Heat-bath dynamics of the paths of a 4-state Markov chain

A doubly infinite sequence of the letters a, b, c, d is a stationary Markov chain, whose transition matrix is [[3,2,1,0], [2,0,2,2], [2,1,1,2], [2,1,1,2]]/6. At rate 1 each site is redrawn given all the others. Bound the generator's gap Δ in equilibrium.

All bounds are rounded outwards (lower ones down, upper ones up). The percentage width comes from the printed bounds, as does the percentage after “at least”, which is rounded down.

Minus the generator is H = Σhᵢ, with projectors hᵢ = 1 − (conditional average over site i). In each context, with a dot for that site, the odds of a:b:c:d are
9:4:2:0 in a·a
6:0:1:0 in a·b
3:4:1:0 in a·c
0:2:1:0 in a·d
3:0:2:2 in b·a
2:0:1:1 in b·b
1:0:1:1 in b·c
0:0:1:1 in b·d
3:1:1:2 in c·a d·a
4:0:1:2 in c·b d·b
2:2:1:2 in c·c d·c
0:1:1:2 in c·d d·d
The moves connect all fillings of 2 or more sites, so only constants are invariant.

Path coupling gives Δ ≥ κ if a one-site difference between two copies always heals faster, by κ, than it spreads. The same update rule extends to forbidden configurations, so the copies may pass through those. The difference heals at rate 1, and spreads at the total variation by which it shifts a neighbour's law. When the site beyond is a, b, c, d, that is:
difference | left | right | worst total
a/b | 4/15, 1/14, 1/7, 1/7 | 46/105, 5/14, 13/24, 2/3 | 14/15
a/c | 7/30, 2/21, 1/7, 1/7 | 31/105, 2/7, 17/56, 1/2 | 11/15
a/d | 3/5, 3/7, 3/7, 3/7 | 31/105, 2/7, 17/56, 1/2 | 11/10
b/c | 1/2, 1/6, 2/7, 2/7 | 1/7, 3/28, 2/7, 1/4 | 11/14
b/d | 6/7, 1/2, 4/7, 4/7 | 1/7, 3/28, 2/7, 1/4 | 8/7
c/d | 3/8, 1/3, 9/28, 9/28 | 0, 0, 0, 0 | 3/8
So κ = 1 − 8/7 = −1/7, which fails.

H² is H plus anticommutators, and only nearby ones can be negative. They obey {hᵢ,hⱼ} ≥ −c(hᵢ + hⱼ), with c the largest canonical correlation below 1 between the two sites, given the rest. The leading cases, one for each nonzero value:
context | joint weights | c²
a··a | [[27,12,6,0], [12,0,8,8], [6,2,2,4], [0,0,0,0]] | 68600x² − 18991x + 300 = 0, x = 0.260
a··b | [[18,0,3,0], [8,0,4,4], [4,0,1,2], [0,0,0,0]] | 1960x² − 357x + 3 = 0, x = 0.173
a··c | [[9,12,3,0], [4,0,4,4], [2,2,1,2], [0,0,0,0]] | 141120x² − 52247x + 954 = 0, x = 0.351
a··d | [[0,6,3,0], [0,0,4,4], [0,1,1,2], [0,0,0,0]] | 224x² − 115x + 3 = 0, x = 0.486
b··a | [[9,4,2,0], [0,0,0,0], [6,2,2,4], [6,2,2,4]] | 0.132
b··c | [[3,4,1,0], [0,0,0,0], [2,2,1,2], [2,2,1,2]] | 41/294
b··d | [[0,2,1,0], [0,0,0,0], [0,1,1,2], [0,1,1,2]] | 17/72
c··a | [[9,4,2,0], [3,0,2,2], [3,1,1,2], [6,2,2,4]] | 36015x² − 6566x + 135 = 0, x = 0.159
c··c | [[6,8,2,0], [2,0,2,2], [2,2,1,2], [4,4,2,4]] | 4704x² − 1076x + 27 = 0, x = 0.200
c··d | [[0,4,2,0], [0,0,2,2], [0,1,1,2], [0,2,2,4]] | 2352x² − 784x + 27 = 0, x = (14 + √115)/84
So c ≤ 0.698: H² ≥ (1 − 2c)H has coefficient −0.396 and fails.

The transfer matrix on a, b, c, d is [[3,2,1,0], [2,0,2,2], [2,1,1,2], [2,1,1,2]]/6. From (6x + 1)x(6x − 1)(x − 1) = 0 its top eigenvalue is 1, with left vector (2, 1, 1, 1) and right (1, 1, 1, 1). So P(aa) = 1/5, P(ab) = 2/15, P(ac) = 1/15, P(ba) = 1/15, P(bc) = 1/15, P(bd) = 1/15, P(ca) = 1/15, P(cb) = 1/30, P(cc) = 1/30, P(cd) = 1/15, P(da) = 1/15, P(db) = 1/30, P(dc) = 1/30, P(dd) = 1/15.

Upper bounds. A test function Σₓe^(ikx)uₓ gives Δ ≤ f/S, its Dirichlet form over its variance, per site. Below, [w] is 1 where the string w occurs and 0 elsewhere. For u = [b] at k = π, f sums probability × rate × |change|² over one direction of each move that contributes: a(b→a)a 2/45 × 3/5 × 1; a(b→a)c 2/45 × 3/8 × 1; a(c→b)a 1/45 × 4/15 × 1; a(c→b)c 1/90 × 1/2 × 1; a(c→b)d 1/45 × 2/3 × 1; c(b→a)a 1/90 × 3/7 × 1; c(b→a)c 1/90 × 2/7 × 1; c(c→b)a 1/90 × 1/7 × 1; c(c→b)c 1/180 × 2/7 × 1; c(c→b)d 1/90 × 1/4 × 1; c(d→b)a 1/45 × 1/7 × 1; c(d→b)c 1/90 × 2/7 × 1; c(d→b)d 1/45 × 1/4 × 1; d(b→a)a 1/90 × 3/7 × 1; d(b→a)c 1/90 × 2/7 × 1; d(c→b)a 1/90 × 1/7 × 1; d(c→b)c 1/180 × 2/7 × 1; d(c→b)d 1/90 × 1/4 × 1; d(d→b)a 1/45 × 1/7 × 1; d(d→b)c 1/90 × 2/7 × 1; d(d→b)d 1/45 × 1/4 × 1. S is the Fourier sum of the covariances at all distances. The best few distinct bounds from each length of string, with k the best multiple of π/2 or π/3 for each u:
u | mean | covariance at distance 0, 1, … | k | S | f | Δ ≤
[a] | 2/5 | 6/25, 1/25, 1/150 | 0 | 42/125 | 0.181 | 0.539
[b] | 1/5 | 4/25, −1/25, 1/225 | π | 44/175 | 0.1212 | 0.483
[d] | 1/5 | 4/25, 2/75, 1/225 | 0 | 28/125 | 971/7560 | 0.574
[a] − [d] | 1/5 | 14/25, 4/25, 2/75 | 0 | 118/125 | 0.423 | 0.449
[aa] | 1/5 | 4/25, 3/50, 1/100 | 0 | 38/125 | 99/400 | 495/608
[ab] | 2/15 | 26/225, −4/225, −2/675 | π | 46/315 | 1033/9450 | 0.749
Optimizing u on 2, 3, 4, 5 sites (10, 35, 122, 426 parameters, 1 s) gives Δ ≤ 0.439, 0.439, 0.438, 0.438 at k = 0, 0, π, π.

Lower bounds. Let εₘ be the least nonzero level of m consecutive terms with the worst fixed boundary. Terms more than 1 apart commute, so their products are ≥ 0, and ‖h‖ ≤ 1. Squaring the block and adding its translates, as Knabe did, then gives Δ ≥ (mεₘ − 1)/(m − 1). Gosset and Mozgunov's weights j(m + 1 − j) on the terms give (25/21)(ε₄ − 1/5) at m = 4. A semidefinite program also finds a γ for which H² − γH splits into positive m-term pieces and positive distant products, so Δ ≥ γ.
m | largest matrix | εₘ ≥ | that boundary | Knabe | Gosset–Mozgunov | unknowns in the program | γ | seconds
2 | 14 | 0.3029 | a…d | none | none | 54 | 0.198 | 0.09
3 | 49 | 0.3531 | a…d | 0.0296 | 0.0737 | 869 | 0.427 | 0.6
4 | 171 | 0.3679 | a…d | 0.1572 | 0.199 | – | not run | 0.1

So 0.427 ≤ Δ ≤ 0.438, a width of 2.5% of the upper bound. The level ε₄ ≤ 0.3680, with 11, 19, 39, 31% of its energy on successive terms, lies at least 13% below Δ: the ends put it inside the bulk gap.